A bulk donor with uniaxial chiral spin–orbit coupling, in a Zeeman field

In effective atomic units, H = ½p² + (σ_xp_x + σ_yp_y) + 0.2σ_zp_z − ½σ_z − 1/r, with Pauli matrices σ. Enclose E, the lowest level with J_z = L_z + σ_z/2 = 1/2, in the 3D continuum.

Bounds, including intermediate ones, are rounded outwards (lower ones down, upper ones up). Gaps and percentages come from the printed numbers.

Without the attraction, H₀ has the lowest band ½p² − √(p_x² + p_y² + (0.2p_z − 0.5)²). At its minimum the spin makes an angle with the field whose cosine is 25/48, and the energy is E₀ = −1²/2 − 0.5²/1.92 = −121/192.

Absorbing the coupling into a matrix gauge field costs at most (0.04 + 1 + 1)/2, so the diamagnetic inequality gives E ≥ −0.5 − 1.02 − 0.5 = −2.02. Giving 0.25p² to the attraction puts its lowest level in this sector, n = 1, at −0.5/0.5. Then the band of H₀ − 0.25p² starts at −1²/1 − 0.5·0.5²/1.92 = −409/384. Together, E ≥ −2.0652. From above, the trial function e^(−λr) with nℓ, m, spin = 1s, 0, ↑ has ⟨H⟩ = 0.5λ² − λ − 0.5, and λ = 1 gives E ≤ −1.

To prove E ≥ ε, show that H − ε has no negative eigenvalue. For a share t of the kinetic energy, write H − ε = [t(p² + λ²)/2 − 1/r] + W. The bracket is diagonal in the Sturmians, which are Coulomb functions with the common exponent λ and ⟨1/r⟩ = 1, here times i^ℓ. Its entries are tλn − 1, with n = radial nodes + ℓ + 1, so only the first few are negative. If W ≥ 0, then W ≥ WP(PWP)⁻¹PW for any projector P (Aronszajn), and with P on a few Sturmians that leaves a finite matrix. For one function φ, with w = ⟨s, Wφ⟩ on each Sturmian s, the determinant changes sign, so that one negative eigenvalue is lifted, if ⟨φ, Wφ⟩ + Σw²/(tλn − 1) < 0. Sturmians left out of a table have w = 0.

Take t = 0.43, λ = 1.8 and ε = −1.68. Then the band of H₀ − 0.215p² starts at −1²/1.14 − 0.57·0.5²/1.92 ≥ −0.95142. That is at least ε + tλ²/2 = −0.9834, so W ≥ 0. For the single Sturmian φ with nℓ, m, spin = 1s, 0, ↑,
  Wφ = [1.026/r + 0.06 + (σ_xp_x + σ_yp_y) + 0.2σ_zp_z − ½σ_z]φ.
The table has each operator's element between s and φ at λ = 1. By scaling, w is their sum with the weights 0.06/1.8 ≈ 0.033333, 1, 0.2 and −0.5/1.8 ≈ −0.27778, plus 1.026 for s = φ.
s (nℓ, m, spin) | overlap | σ_xp_x + σ_yp_y | σ_zp_z | σ_z | w | tλn − 1 | w²/(tλn − 1)
1s, 0, ↑ | 1 | 0 | 0 | 1 | 0.7816 | −0.226 | −2.703
2s, 0, ↑ | −√2/2 | 0 | 0 | −√2/2 | 0.1729 | 0.548 | 0.05455
2p, 1, ↓ | 0 | −1 | 0 | 0 | −1.000 | 0.548 | 1.825
2p, 0, ↑ | 0 | 0 | √2/2 | 0 | 0.1414 | 0.548 | 0.03649
The last column and ⟨φ, Wφ⟩ = 0.7816 add up to −0.0054 < 0. That lifts the bracket's only negative entry, so E ≥ −1.68.

A mixture φ = Σ c·s does better, at t = 0.36, λ = 1.8 and ε = −1.482. Then the band of H₀ − 0.18p² starts at −1²/1.28 − 0.64·0.5²/1.92 = −83/96. That covers ε + tλ²/2 = −0.8988. With ⟨X⟩ for ⟨s, Xφ⟩ at λ = 1.8,
  w = ⟨s, Wφ⟩ = 1.152·n·c − 0.138⟨1⟩ + ⟨σ_xp_x + σ_yp_y⟩ + 0.2⟨σ_zp_z⟩ − 0.5⟨σ_z⟩.
s (nℓ, m, spin) | c | ⟨1⟩ | ⟨σ_xp_x + σ_yp_y⟩ | ⟨σ_zp_z⟩ | ⟨σ_z⟩ | w | tλn − 1 | w²/(tλn − 1)
1s, 0, ↑ | 15 | 9.1190 | −5.0000 | −0.70711 | 9.1190 | 6.3207 | −0.352 | −113.50
2s, 0, ↑ | −2 | −8.11478 | 0 | 0 | −8.11478 | 0.56923 | 0.296 | 1.0947
2p, 1, ↓ | 5 | 5.55556 | −15.8165 | 0 | −5.55556 | −2.2854 | 0.296 | 17.645
2p, 0, ↑ | −1 | −1.1111 | 0 | 9.4519 | −1.1111 | 0.29526 | 0.296 | 0.295
3s, 0, ↑ | 0 | 1.36083 | 2.88675 | 0.408248 | 1.36083 | 2.1002 | 0.944 | 4.6725
3p, 1, ↓ | 0 | −2.7778 | 2.8284 | 0 | 2.7778 | 1.8228 | 0.944 | 3.5197
3p, 0, ↑ | 0 | 0.55556 | 0 | −2.0000 | 0.55556 | −0.75445 | 0.944 | 0.603
3d, 1, ↓ | 0 | 0 | 1.41421 | −5.00000 | 0 | 0.41421 | 0.944 | 0.182
3d, 0, ↑ | −1 | −1.6667 | 4.0825 | −1.1547 | −1.6667 | 1.4589 | 0.944 | 2.2546
4p, 1, ↓ | 0 | 0 | 0.25820 | 0 | 0 | 0.25820 | 1.592 | 0.0419
4p, 0, ↑ | 0 | 0 | 0 | 0.36515 | 0 | 0.073030 | 1.592 | 0.00335
4d, 0, ↑ | 0 | 0.68041 | 0 | 0 | 0.68041 | −0.43410 | 1.592 | 0.118
4f, 1, ↓ | 0 | 0 | 1.8974 | 0 | 0 | 1.8974 | 1.592 | 2.2614
4f, 0, ↑ | 0 | 0 | 0 | −1.6432 | 0 | −0.32864 | 1.592 | 0.0678
Here Σ cw = 80.49 and the last column sums to −80.74. Their total is negative, so E ≥ −1.482.

Now P takes all Sturmians with n ≤ N. The upper bound is Rayleigh–Ritz's in the same shells, with its own λ, and both are checked in interval arithmetic.
N | functions | λ | t | lower | upper | gap/binding | seconds, given λ
1 | 1 | 1.8 | 0.43 | −1.68 | −1.00 | 0.83 | 0.009
2 | 4 | 1.6 | 0.42 | −1.483 | −1.402 | 0.098 | 0.009
3 | 9 | 1.6 | 0.41 | −1.4604 | −1.441 | 0.024 | 0.009
5 | 25 | 1.6 | 0.41 | −1.45334 | −1.45296 | 4.6e-4 | 0.01
7 | 49 | 1.6 | 0.41 | −1.4532119 | −1.4532056 | 7.7e-6 | 0.01
10 | 100 | 1.6 | 0.41 | −1.453209786 | −1.453209775 | 1.3e-8 | 0.02
The binding energy obeys 0.823001441 ≤ E₀ − E ≤ 0.823001453, and relative gaps use its lower end. The earlier lower bounds fall short of the best upper one by 69% (diamagnetic inequality), 74% (shared kinetic energy), 28% (one-function projection) and 3.5% (mixture).

Perturbation theory from −1/2 adds −0.5 at first order, and −1.02 (ℓ = 1) at second order. Its total, −2.020, is below the best lower bound by 69% of the binding energy.

Keeping only the lowest angular momenta, at N = 5 and the same λ, with t searched afresh:
max ℓ | its weight in ψ at N = 10 (uncertified) | lower | upper
0 | 0.7645 | −1.68 | −0.99
1 | 0.2028 | −1.477 | −1.416
2 | 0.0284 | −1.4588 | −1.4456
3 | 0.0038 | −1.45365 | −1.45237

The best Ritz function's moments (uncertified), with the first trial's in brackets, are ⟨1/r⟩ ≈ 1.30 (1.00), ⟨r⟩ ≈ 1.10 (1.50), ⟨σ_xp_x + σ_yp_y⟩ ≈ −0.981 (0), ⟨σ_zp_z⟩ ≈ −0.103 (0) and ⟨σ_z⟩ ≈ 0.607 (1.00).

Other levels, bounded the same way:
sector | level | lower | upper | level − E ≥ | ≤
J_z = −1/2 | 1 | −1.21215 | −1.21214 | 0.24105 | 0.24107
J_z = 3/2 | 1 | −1.00092 | −1.00090 | 0.45228 | 0.45231
J_z = −3/2 | 1 | −0.93448 | −0.93446 | 0.51872 | 0.51875

Varying the Zeeman field:
Zeeman field | E₀ | binding at least | at most
0 | −0.5 | 0.72897 | 0.72898
0.25 | −409/768 | 0.78695 | 0.78696
0.5 | −121/192 | 0.82300 | 0.82301
1 | −1.02 | 0.78828 | 0.78829
2 | −2.02 | 0.66192 | 0.66195
So the binding energy isn't monotonic in it.